Choosing moments to bound the energy of an acyclic C₁₂H₁₄ non-Kekulé diradical in the Hubbard model

The molecule is C₁₂H₁₄, with the SMILES [CH2]C(=C)C=CC(=CC=C)C([CH2])=C. Its 12 carbons, numbered in that order, have one π orbital each, and the 11 bonds are 1–2–3, 4–5–6–7–8–9, 10–11, 2–4, 6–10 and 10–12. The Hamiltonian is H = −t Σ hᵢⱼ + U Σ nᵢ↑nᵢ↓, where hᵢⱼ = Σσ (c†ᵢσ cⱼσ + h.c.) hops along a bond. Here t = 1 and U = 2, so energies are in units of t.

E₀ is the lowest energy of this finite lattice model with 12 π electrons. Which of 11 families of constraints raise a lower bound on it most cheaply?

Bounds are rounded outwards (lower ones down, upper ones up). Unless stated otherwise, gaps and percentages come from the printed numbers.

The Hückel levels are ±2.158, ±1.792, ±1.414, ±1, ±0.366 and 0 (twice), so 12 free electrons leave an open shell, with two in the two orbitals at 0, at a total of −13.46. With the interaction, the best determinant found, with Sᶻ = 1, gives E₀ ≤ −8.2881, and a Lanczos vector of spin 1 over 853,776 determinants gives E₀ ≤ −8.9371. Their difference, 0.6490, serves as the correlation energy.

A ground state makes the matrix ⟨A†B⟩ positive semidefinite for A, B in any list of operators, and has ⟨A†(Σnᵢ − 12)⟩ = 0, so the least ⟨H⟩ under these conditions is a lower bound. The first list has 1, cᵢσ, nᵢ, nᵢ↑nᵢ↓, cᵢ↑cᵢ↓, the spins Sᵢ and their adjoints. Averaging over spin rotations, particle–hole conjugation and the four permutations of the atoms that preserve H leaves 223 unknown moments, and the bound is −13.4591, which up to rounding is no better than dropping the interaction. No state has the optimal moments found. They make atom 2 empty, single and double with probabilities p₀ = 0.000, p₁ = 1.000 and p₂ = 0.000, for which Cauchy–Schwarz limits √(⟨h₁₂⟩² + ⟨h₂₃⟩² + ⟨h₂₄⟩²) to √(8p₁)(√p₀ + √p₂) = 0.00, yet they have √(1.284² + 1.284² + 0.825²) = 1.99.

At atom 2 the equations of motion are
  [c₂↑, H] = −c₁↑ − c₃↑ − c₄↑ + 2n₂↓c₂↑,
  [n₂↓c₂↑, H] = 2n₂↓c₂↑ − (n₂↓c₁↑ − S⁻₂c₁↓ + c†₁↓c₂↑c₂↓) − (n₂↓c₃↑ − S⁻₂c₃↓ + c†₃↓c₂↑c₂↓) − (n₂↓c₄↑ − S⁻₂c₄↓ + c†₄↓c₂↑c₂↓).
They suggest some of these 11 candidates, each taken together with adjoints, spin-rotated images and i ↔ j:
- Hubbard operators: nᵢ↓cᵢ↑ on the 12 atoms
- bond hops: c†ᵢσ cⱼσ′ on the 11 bonds
- spin-dressed electrons: Sᶻᵢcⱼ↑ + S⁻ᵢcⱼ↓ on the 11 bonds
- charge-dressed electrons: nᵢcⱼ↑ on the 11 bonds
- pair-dressed holes: c†ⱼ↓cᵢ↑cᵢ↓ on the 11 bonds
- spin-3/2 operators: S⁺ᵢcⱼ↓ on the 11 bonds
- spin twists: Sᵢ×Sⱼ on the 11 bonds
- distant charge dressings: nᵢcₖ↑ on the 13 pairs i, k two bonds apart
- distant hops: c†ᵢσ cₖσ′ on the 13 pairs i, k two bonds apart
- three-site density matrices: ρ ⪰ 0 on the 13 connected triples
- four-site density matrices: ρ ⪰ 0 on the 15 connected sets of four

Each round tries every candidate left. The table gives the share of the remaining gap that it closes, and in brackets the moments that it adds. Of those that close at least 2% and a third of the round's largest share, the best per added moment is kept. A row ends when its family is kept, and too large means over 3500 moments. We stop after six rounds. Figures for sets whose bounds aren't printed use unrounded values.

candidate | round 1 | round 2 | round 3 | round 4 | round 5 | round 6
Hubbard operators | 85% (67)
bond hops | 81% (215) | 10% (215) | 17% (204) | 0% (204) | 9% (162) | 3% (162)
spin-dressed electrons | 0% (148) | 60% (213)
charge-dressed electrons | 59% (148) | 17% (213) | 13% (321) | 6% (321) | 17% (270) | 19% (378)
pair-dressed holes | 51% (130) | 10% (204) | 5% (332) | 4% (332) | 20% (270)
spin-3/2 operators | 0% (94) | 0% (85) | 23% (54)
spin twists | 0% (38) | 0% (38) | 8% (38) | 0% (38) | 0% (27) | 0% (27)
distant charge dressings | 0% (173) | 14% (253) | 12% (401) | 6% (401) | 7% (361) | 11% (471)
distant hops | 0% (369) | 0% (349) | 25% (320) | 10% (320) | 0% (309) | 0% (309)
three-site density matrices | 70% (379) | 38% (350) | 43% (299) | 26% (299)
four-site density matrices | too large | too large | too large | too large | too large | too large

round | added | moments | largest block | seconds for the kept set | E₀ ≥ | gap/correlation energy
1 | Hubbard operators | 290 | 20 | 0.1 | −9.6254 | 106%
2 | spin-dressed electrons | 503 | 38 | 0.4 | −9.2148 | 43%
3 | spin-3/2 operators | 557 | 38 | 0.3 | −9.1521 | 33%
4 | three-site density matrices | 856 | 38 | 1.4 | −9.0957 | 24%
5 | pair-dressed holes | 1126 | 56 | 2.1 | −9.0632 | 19%
6 | charge-dressed electrons | 1504 | 74 | 4.4 | −9.0390 | 16%

The spin-dressed electrons work together with the Hubbard operators: they raise the bound by under 0.001 in round 1, but by 0.4106 in round 2. Once the Hubbard operators are in, the gain from bond hops falls from 3.681 to 0.067. Leaving one family out of the final set multiplies its gap by 2.4 (Hubbard operators), 2.3 (spin-dressed electrons), 1.00 (spin-3/2 operators), 1.49 (three-site density matrices), 1.29 (pair-dressed holes) and 1.24 (charge-dressed electrons).

Here are some uncertified moments of the optima found, beside the symmetry-averaged trial state's. Spin correlations are left out where the energy needn't fix them yet.

moment | round 1 | round 2 | round 6 | trial state
⟨n₁↑n₁↓⟩ | 0.071 | 0.091 | 0.099 | 0.105
⟨n₂↑n₂↓⟩ | 0.176 | 0.178 | 0.184 | 0.186
⟨n₄↑n₄↓⟩ | 0.129 | 0.151 | 0.158 | 0.165
⟨n₅↑n₅↓⟩ | 0.145 | 0.158 | 0.164 | 0.170
⟨n₆↑n₆↓⟩ | 0.152 | 0.173 | 0.178 | 0.185
⟨h₁₂⟩ | 1.190 | 1.163 | 1.165 | 1.185
⟨h₂₄⟩ | 0.870 | 0.866 | 0.860 | 0.796
⟨h₄₅⟩ | 1.362 | 1.416 | 1.428 | 1.484
⟨h₅₆⟩ | 1.004 | 0.954 | 0.943 | 0.891
⟨h₆₇⟩ | 1.171 | 1.253 | 1.276 | 1.336
⟨S₁·S₂⟩ | – | −0.278 | −0.251 | −0.254
⟨S₂·S₄⟩ | – | −0.160 | −0.131 | −0.099
⟨S₄·S₅⟩ | – | −0.360 | −0.348 | −0.357
⟨S₅·S₆⟩ | – | −0.182 | −0.154 | −0.123

The mean occupations per one-electron orbital, each rounded on its own, are:

level | round 1 | round 2 | round 6 | trial state
−2.158 | 1.974 | 1.959 | 1.963 | 1.957
−1.792 | 1.963 | 1.945 | 1.949 | 1.944
−1.414 | 1.943 | 1.933 | 1.928 | 1.927
−1.000 | 1.894 | 1.904 | 1.895 | 1.900
−0.366 | 1.590 | 1.732 | 1.722 | 1.799
0.000 | 1.000 | 1.000 | 1.000 | 1.000
0.366 | 0.410 | 0.268 | 0.278 | 0.201
1.000 | 0.106 | 0.096 | 0.105 | 0.100
1.414 | 0.057 | 0.067 | 0.072 | 0.073
1.792 | 0.037 | 0.055 | 0.051 | 0.056
2.158 | 0.026 | 0.041 | 0.037 | 0.043

With the multipliers checked in interval arithmetic, the families kept give −9.0390 ≤ E₀ ≤ −8.9371. For other values of U, here is the bracket with the first list and Hubbard operators, and the share of it that one more family closes. Families that would need 1800 moments or more in the original model are left out.

U | 1 | 4 | 8 | 16
E₀ ≤ | −10.957 | −6.149 | −3.531 | −1.842
E₀ ≥ | −11.283 | −7.283 | −4.693 | −2.621
bond hops | 2% | 15% | 11% | 7%
spin-dressed electrons | 62% | 57% | 58% | 60%
charge-dressed electrons | 15% | 20% | 20% | 17%
pair-dressed holes | 11% | 8% | 5% | 2%
spin-3/2 operators | 0% | 0% | 0% | 0%
spin twists | 0% | 0% | 0% | 0%
distant charge dressings | 24% | 6% | 2% | 1%
distant hops | 0% | 0% | 0% | 0%
three-site density matrices | 46% | 38% | 43% | 49%